Delsarte–Yudin bounds for 45 axes on ℝP¹⁴ with the Riesz repulsion 1/r²

N = 45 undirected axes in ℝ¹⁵ act as classical particles. Two at an angle θ have the distance r = sin θ. The energy E sums 1/r² over all 990 pairs, and E₀ is its minimum.

Bounds are rounded outwards (lower ones down, upper ones up). Gaps come from the printed bounds.

With t = cos²θ, a pair has f(t) = 1/(1 − t). The zonal polynomials of ℝP¹⁴ are P₁ = (15t − 1)/14, P₂ = (323t² − 102t + 3)/224, P₃ = (3059t³ − 1995t² + 285t − 5)/1344, P₄ = (3105t⁴ − 3220t³ + 966t² − 84t + 1)/768, … By the addition theorem, each structure factor S_k = 1 + (2/45) Σ_pairs P_k(t) is a sum of squares. For h = Σ c_k P_k,
E = 1012.5 c₀ − 22.5 h(1) + Σ_pairs (f − h) + 22.5 Σ_(k≥1) c_k S_k,
so E₀ ≥ 1012.5 c₀ − 22.5 h(1) if h ≤ f and c₁, c₂, … ≥ 0.

Where should h touch f? The uniform moments are ⟨t^j⟩ = 1/15, 1/85, … If S₁ to S_m vanished, a particle's 44 partners would have Σ t^j = 45⟨t^j⟩ − 1 = 2, −8/17, … up to j = m. Rule m, the Gauss or Radau quadrature for these sums, puts w partners at each root t of a polynomial. As f's derivatives are nonnegative, its Hermite interpolant there is an h ≤ f. Each has c_k ≥ 0, and proves E₀ ≥ 22.5 Σ w f. The last column is the rule's own 1 + Σ w P_(m+1)(t), which no real configuration can make negative. All entries are calculated from the unrounded t and w.
m | polynomial | t (w) | f(t) | lower bound | S_(m+1)
1 | 22t − 1 | 1/22 (44) | 1.048 | 1037.142 | 0.81
At m = 2, the rule has a root outside (0, 1). Rule 1 has S₃ = 1.1, S₄ = 0.94, S₅ = 1.0, S₆ = 0.99, S₇ = 1.0, and nothing negative up to k = 12, so by duality those degrees add nothing.

The tangent at t = 0.05 is, to 6 decimals,
h = 1.052632 + 1.108033(t − 0.05)
= 0.99723 + 1.108033t
= 1.071099 + 1.034164 P₁.
Here f − h = (t − 0.05)² f⁽²⁾(ξ)/2 ≥ 0, h(1) = 2.105263 and E₀ ≥ 1037.11.

The best of 1000 numerical descents has, numerically, 45 inequivalent sites, with t from 4×10⁻⁷ to 0.083. Its verified energy gives 1037.142 ≤ E₀ ≤ 1037.464. Random positions average 1072.50, so the correlation energy (the amount that the upper bound saves) is 35.04. Relative to the correlation energy, the gap is 0.92% at degree 1.

Of the remaining gap of 0.322, Σ (f − h) supplies 97.2% (all shares are uncertified, and from unrounded values). Here the trial's pairs are assigned to the relaxed optimum's nearest shell in t:
r | partners, relaxed | partners, trial | share of gap
0.977 | 44.0 | 44 | 97.2%
The S_k supply 2.8%. Forbidding P_k at degree 1 adds the last column to the relative gap. A 0 means zero within the solvers' tolerance.
k | c_k | relaxed S_k | trial S_k | share of gap | loss
1 | 1.02 | 0 | 0.00038 | 2.8% | 135%

No slack term can exceed the gap, so a ground state has every r ≥ 0.74 (by interval bounds on the last f − h; the trial's least is 0.958) and S₁ ≤ 0.322/(22.5c₁) ≤ 0.015.